Necessary and sufficient conditions for the well (4 + r²)e^(−r) to bind

In the continuum in three dimensions, H = −∇² − g v(r) (ħ = 1, mass ½), with v(r) = (4 + r²)e^(−r). For angular momenta ℓ = 0, 1, 3, 4, 5, 7 and 12, bound the coupling at which the first bound state appears.

Bounds and their coefficients are rounded outwards (lower bounds down, sufficient couplings up). The table of lower bounds and the errors come from the printed numbers.

With t = ln r and λ = ℓ + ½, a sector binds exactly when some w(t), which stands for √r times the radial function, has ∫(w′² + λ²w²) dt < g∫q w² dt, where q = r²v. Hölder's inequality and the sharp Sobolev inequality on the line then require g^p I(p) ≥ C(2λ)^(2p−1), with I(p) = ∫q^p dt and C = p^p Γ(p)²/((p − 1)^(p−1) Γ(2p)) (Glaser–Martin–Grosse–Thirring). p = 1 is Bargmann's condition.

I(1) = ∫ [(4r + r³)e^(−r)] dr = 4 + 6 = 10, so g ≥ λ/5
I(5/4) = ∫ r^(3/2) (4 + r²)^(5/4) e^(−5r/4) dr ≈ 13.7804, so g ≥ 0.31619λ^(6/5)
I(3/2) = ∫ r²(4 + r²)^(3/2) e^(−3r/2) dr ≈ 19.4684, so g ≥ 0.35288λ^(4/3)
I(2) = ∫ [(16r³ + 8r⁵ + r⁷)e^(−2r)] dr = 6 + 15 + 315/16 = 651/16 = 40.6875, so g ≥ 0.36205λ^(3/2)
I(3) = ∫ [(64r⁵ + 48r⁷ + 12r⁹ + r¹¹)e^(−3r)] dr = 2560/243 + 8960/243 + 17920/243 + 492800/6561 = 1287680/6561 ≈ 196.263, so g ≥ 0.33227λ^(5/3)
I(4) = ∫ [(256r⁷ + 256r⁹ + 96r¹¹ + 16r¹³ + r¹⁵)e^(−4r)] dr ≈ 1012.31, so g ≥ 0.30420λ^(7/4)
I(6) = ∫ [(4096r¹¹ + 6144r¹³ + 3840r¹⁵ + 1280r¹⁷ + 240r¹⁹ + 24r²¹ + r²³)e^(−6r)] dr ≈ 29583.1, so g ≥ 0.26828λ^(11/6)
p → ∞ is Hardy's bound. q peaks at r ≈ 3.51, where dq/dr = r(8 − 4r + 4r² − r³)e^(−r) vanishes, and q ≤ 13916/2315 gives g ≥ 0.16635λ².

The resulting lower bounds on g are:
ℓ | p = 1 | 5/4 | 3/2 | 2 | 3 | 4 | 6 | ∞
0 | 0.100 | 0.1376 | 0.1400 | 0.128 | 0.104 | 0.0904 | 0.0752 | 0.0415
1 | 0.300 | 0.514 | 0.605 | 0.6651 | 0.653 | 0.618 | 0.564 | 0.374
3 | 0.700 | 1.42 | 1.87 | 2.37 | 2.680 | 2.7244 | 2.667 | 2.03
4 | 0.900 | 1.92 | 2.62 | 3.45 | 4.07 | 4.229 | 4.228 | 3.36
5 | 1.10 | 2.44 | 3.42 | 4.66 | 5.69 | 6.00 | 6.108 | 5.03
7 | 1.50 | 3.54 | 5.18 | 7.43 | 9.54 | 10.33 | 10.786 | 9.35
12 | 2.50 | 6.54 | 10.2 | 16.0 | 22.3 | 25.2 | 27.51 | 25.9

As v never rises, the s wave also needs √g ∫√v dr ≥ π/2 (Calogero–Cohn), and ∫√v dr ≈ 6.15545 gives g ≥ 0.065. Martin's s-wave condition is g² ∫v dr ∫r²v dr ≥ 1. Here ∫v dr = 4 + 2 = 6 and ∫r²v dr = 8 + 24 = 32, so g ≥ 0.072.

Any trial w gives a sufficient coupling, the left side's integral over the right's. Calogero's has a kink at r = R, and the Sobolev optimizers are smooth.
ℓ = 0: √min(r/R, R/r) with R = 3.1 gives 1/6.1536, or 0.163. √sech(ln(r/2.9)) gives (3π/8)/8.28170, or 0.14226.
ℓ = 1: min(r/R, R/r)^(3/2) with R = 3.3 gives 3/3.3024, or 0.909. sech(3 ln(r/3.1)/2) gives 4/5.90348, or 0.6776.
ℓ = 3: min(r/R, R/r)^(7/2) with R = 3.4 gives 7/1.6338, or 4.29. sech³(7 ln(r/3.3)/6) gives (64/5)/4.67881, or 2.7358.
ℓ = 4: min(r/R, R/r)^(9/2) with R = 3.4 gives 9/1.2938, or 6.96. sech³(3 ln(r/3.3)/2) gives (576/35)/3.84757, or 4.278.
ℓ = 5: min(r/R, R/r)^(11/2) with R = 3.5 gives 11/1.0694, or 10.29. sech⁵(11 ln(r/3.3)/10) gives (512/21)/3.97957, or 6.1266.
ℓ = 7: min(r/R, R/r)^(15/2) with R = 3.5 gives 15/0.79196, or 19.0. sech⁵(3 ln(r/3.4)/2) gives (2560/77)/3.05869, or 10.870.
ℓ = 12: min(r/R, R/r)^(25/2) with R = 3.5 gives 25/0.47879, or 52.3. sech⁸(25 ln(r/3.4)/16) gives (163840/2431)/2.36154, or 28.540.

A validated node count gives the true thresholds, and relative errors are measured from the middle of its interval. The table has them for the better upper bound and for the best finite p above. Its last columns share out the latter's loss, unless that is negligible, between the two inequalities, in the true state (uncertified).
ℓ | between | upper bound's error | p | its error | Hölder's share | Sobolev's
0 | 0.141755 and 0.141756 | 0.36% | 3/2 | 1.2% | 81% | 19%
1 | 0.67385 and 0.67386 | 0.56% | 2 | 1.3% | 71% | 29%
3 | 2.73225 and 2.73226 | 0.13% | 4 | 0.29% | 73% | 27%
4 | 4.2596 and 4.2597 | 0.43% | 4 | 0.72% | 63% | 37%
5 | 6.11947 and 6.11948 | 0.12% | 6 | 0.19% | 66% | 34%
7 | 10.8368 and 10.8369 | 0.31% | 6 | 0.47% | 59% | 41%
12 | 28.4519 and 28.4520 | 0.31% | 6 | 3.3% | 54% | 46%